5 bosons with Coulomb, linear and harmonic forces in 2D

In the 2D continuum (ħ = 1), 5 bosons have H = Σ pᵢ²/2 + Σ (−1/rᵢⱼ + rᵢⱼ + rᵢⱼ²), with 10 pairs. Bound the lowest energy E at zero total momentum.

Final and intermediate bounds are rounded outwards (lower ones down, upper ones up), with their coefficients rounded in the safe direction. Gaps come from the printed numbers.

1. Hall and Post's identity. At zero total momentum Σ pᵢ² = Σ (pᵢ − pⱼ)²/5, so H is 2/5 of a sum over pairs of h = −∇² − 5/(2r) + 5r/2 + 5r²/2.

2. A Coulomb envelope. Positive powers of r are convex in 1/r, so they lie above their tangents, and −∇² − g/r ≥ −g²/(2ℓ + 1)² at angular momentum ℓ.
Touching at r = 0.2, h ≥ −∇² + 1.3 − 2.64/r ≥ 1.3 − 2.64²/1 ≥ −5.670.
So E ≥ 4(−5.670) = −22.68.

3. Local energies. If φu > 0 and Q = r(h − ε)(φu)/φ ≥ 0, then h ≥ ε at that angular momentum, by Barta's inequality. The polynomial u is the series solution of Q = 0, cut off and rounded down.
ε = −4.97, φ = exp(−2.7r − 0.39r²): Q = −ru″ − (1 − 5.4r − 1.56r²)u′ + (0.2 − 0.76r − 1.712r² + 1.8916r³)u.
Then u = 1 + 0.2r gives Q ≥ 0.36r − 1.56r² + 1.54r³ + 0.378r⁴ ≥ r(r − 0.437)²(1.870 + 0.378r), term by term.
ε = −4.89, φ = exp(−3.4r − 0.39r²): Q = −ru″ − (1 − 6.8r − 1.56r²)u′ + (0.9 − 5.11r − 2.804r² + 1.8916r³)u.
Then u = 1 + 0.9r + 0.455r² gives Q ≥ 0.5985r² − 1.538r³ + 0.4266r⁴ + 0.8606r⁵ ≥ r²(r − 0.625)²(1.502 + 0.8606r), term by term.
The first polynomial gives E ≥ 4(−4.97) = −19.88, and the last E ≥ 4(−4.89) = −19.56.

4. A trial state. With all 5 in exp(−r²/2), the relative motion has the oscillator energy 4, half of it kinetic, and Σ⟨1/rᵢⱼ⟩ = 10·√(π/2) ≥ 12.533, Σ⟨rᵢⱼ⟩ = 10·√(π/2) ≤ 12.534 and Σ⟨rᵢⱼ²⟩ = 10·2 = 20.

5. The upper bound. Stretching that state by t gives ⟨H⟩ ≤ 2/t² − 12.533/t + 12.534t + 20t². At t = 0.28, E ≤ −14.17.

Result: −19.56 ≤ E ≤ −14.17. Relative to the trial state's kinetic energy, 2/0.28² ≈ 25.5, the gaps are 33.4% (Coulomb envelope), 22.4% (first polynomial) and 21.1% (last polynomial). The pair's numerical solution, which guided each ε, would give −19.40 (uncertified).

Second case. 5 bosons have H = Σ pᵢ²/2 + Σ (−2/rᵢⱼ + rᵢⱼ + rᵢⱼ²/4), with 10 pairs.

1. Hall and Post's identity. At zero total momentum Σ pᵢ² = Σ (pᵢ − pⱼ)²/5, so H is 2/5 of a sum over pairs of h = −∇² − 5/r + 5r/2 + 5r²/8.

2. A Coulomb envelope.
Touching at r = 0.1, h ≥ −∇² + 0.51875 − 5.02625/r ≥ 0.51875 − 5.02625²/1 ≥ −24.745.
So E ≥ 4(−24.745) = −98.98.

3. Local energies.
ε = −25.4, φ = exp(−5.1r − 0.19r²): Q = −ru″ − (1 − 10.2r − 0.76r²)u′ + (0.1 + 0.15r − 1.376r² + 0.4806r³)u.
Then u = 1 + 0.1r gives Q ≥ 1.18r − 1.29r² + 0.343r³ + 0.0480r⁴ ≥ r(r − 1.5)²(0.487 + 0.0480r), term by term.
ε = −24.52, φ = exp(−5.1r − 0.19r²): Q = −ru″ − (1 − 10.2r − 0.76r²)u′ + (0.1 − 0.73r − 1.376r² + 0.4806r³)u.
Then u = 1 + 0.1r + 0.075r² gives Q ≥ 0.164r² + 0.402r³ − 0.0552r⁴ + 0.0360r⁵ ≥ 0, as 0.0552² ≤ 4·0.402·0.0360.
The first polynomial gives E ≥ 4(−25.4) = −101.6, and the last E ≥ 4(−24.52) = −98.08.

4. A trial state. As in the last case.

5. The upper bound. Stretching that state by t gives ⟨H⟩ ≤ 2/t² − 25.066/t + 12.534t + 5t². At t = 0.157, E ≤ −76.42.

Result: −98.08 ≤ E ≤ −76.42. Relative to the trial state's kinetic energy, 2/0.157² ≈ 81.1, the gaps are 27.8% (Coulomb envelope), 31.0% (first polynomial) and 26.7% (last polynomial). The pair's numerical solution would give −97.87 (uncertified).

Third case. 5 bosons have H = Σ pᵢ²/2 + Σ (1/rᵢⱼ + 2rᵢⱼ + rᵢⱼ²/2), with 10 pairs.

1. Hall and Post's identity. At zero total momentum Σ pᵢ² = Σ (pᵢ − pⱼ)²/5, so H is 2/5 of a sum over pairs of h = −∇² + 5/(2r) + 5r + 5r²/4.

2. A Coulomb envelope.
Touching at r = 0.69, h ≥ −∇² + 8.685375 − 0.7017725/r ≥ 8.685375 − 0.7017725²/1 ≥ 8.1928.
So E ≥ 4·8.1928 ≥ 32.771.

3. Local energies.
ε = 9.9, φ = exp(−r − 0.44r²): Q = −ru″ − (1 − 2r − 1.76r²)u′ + (3.5 − 9.14r + 3.24r² + 0.4756r³)u.
Then u = 1 + 3.5r gives Q ≥ 10.1r − 22.6r² + 11.8r³ + 1.66r⁴ ≥ r(r − 0.82)²(14.5 + 1.66r), term by term.
ε = 10.3, φ = exp(−1.5r − 0.44r²): Q = −ru″ − (1 − 3r − 1.76r²)u′ + (4 − 10.79r + 2.36r² + 0.4756r³)u.
Then u = 1 + 4r + 4.3r² gives Q ≥ 0.01r + 9.24r² − 21.4r³ + 12.0r⁴ + 2.04r⁵ ≥ r²(r − 0.749)²(15.05 + 2.04r), term by term.
ε = 10.58, φ = exp(−2.1r − 0.44r²): Q = −ru″ − (1 − 4.2r − 1.76r²)u′ + (4.6 − 13.23r + 1.304r² + 0.4756r³)u.
Then u = 1 + 4.6r + 6.812r² + 4.122r³ gives Q ≥ 0.002r + 11.227r³ − 21.700r⁴ + 8.6148r⁵ + 1.9604r⁶ ≥ r³(r − 0.9509)²(12.343 + 1.9604r), term by term.
ε = 10.64, φ = exp(−2.5r − 0.44r²): Q = −ru″ − (1 − 5r − 1.76r²)u′ + (5 − 15.13r + 0.6r² + 0.4756r³)u.
Then u = 1 + 5r + 8.717r² + 7.167r³ + 2.850r⁴ gives Q ≥ 0.002r + 0.002r² + 0.01123r³ + 8.2632r⁴ − 14.611r⁵ + 5.1186r⁶ + 1.3554r⁷ ≥ r⁴(r − 1.02)²(7.883 + 1.3554r), term by term.
The first polynomial gives E ≥ 4·9.9 = 39.6, and the last E ≥ 4·10.64 = 42.56.

4. A trial state. With all 5 in exp(−r²/2), the relative motion has the oscillator energy 4, half of it kinetic, and Σ⟨1/rᵢⱼ⟩ = 10·√(π/2) ≤ 12.534, Σ⟨rᵢⱼ⟩ = 10·√(π/2) ≤ 12.534 and Σ⟨rᵢⱼ²⟩ = 10·2 = 20.

5. The upper bound. Stretching that state by t gives ⟨H⟩ ≤ 2/t² + 12.534/t + 25.068t + 10t². At t = 0.69, E ≤ 44.424.

Result: 42.56 ≤ E ≤ 44.424. Relative to the trial state's kinetic energy, 2/0.69² ≈ 4.20, the gaps are 277% (Coulomb envelope), 115% (first polynomial) and 44.4% (last polynomial). The pair's numerical solution would give 42.739 (uncertified).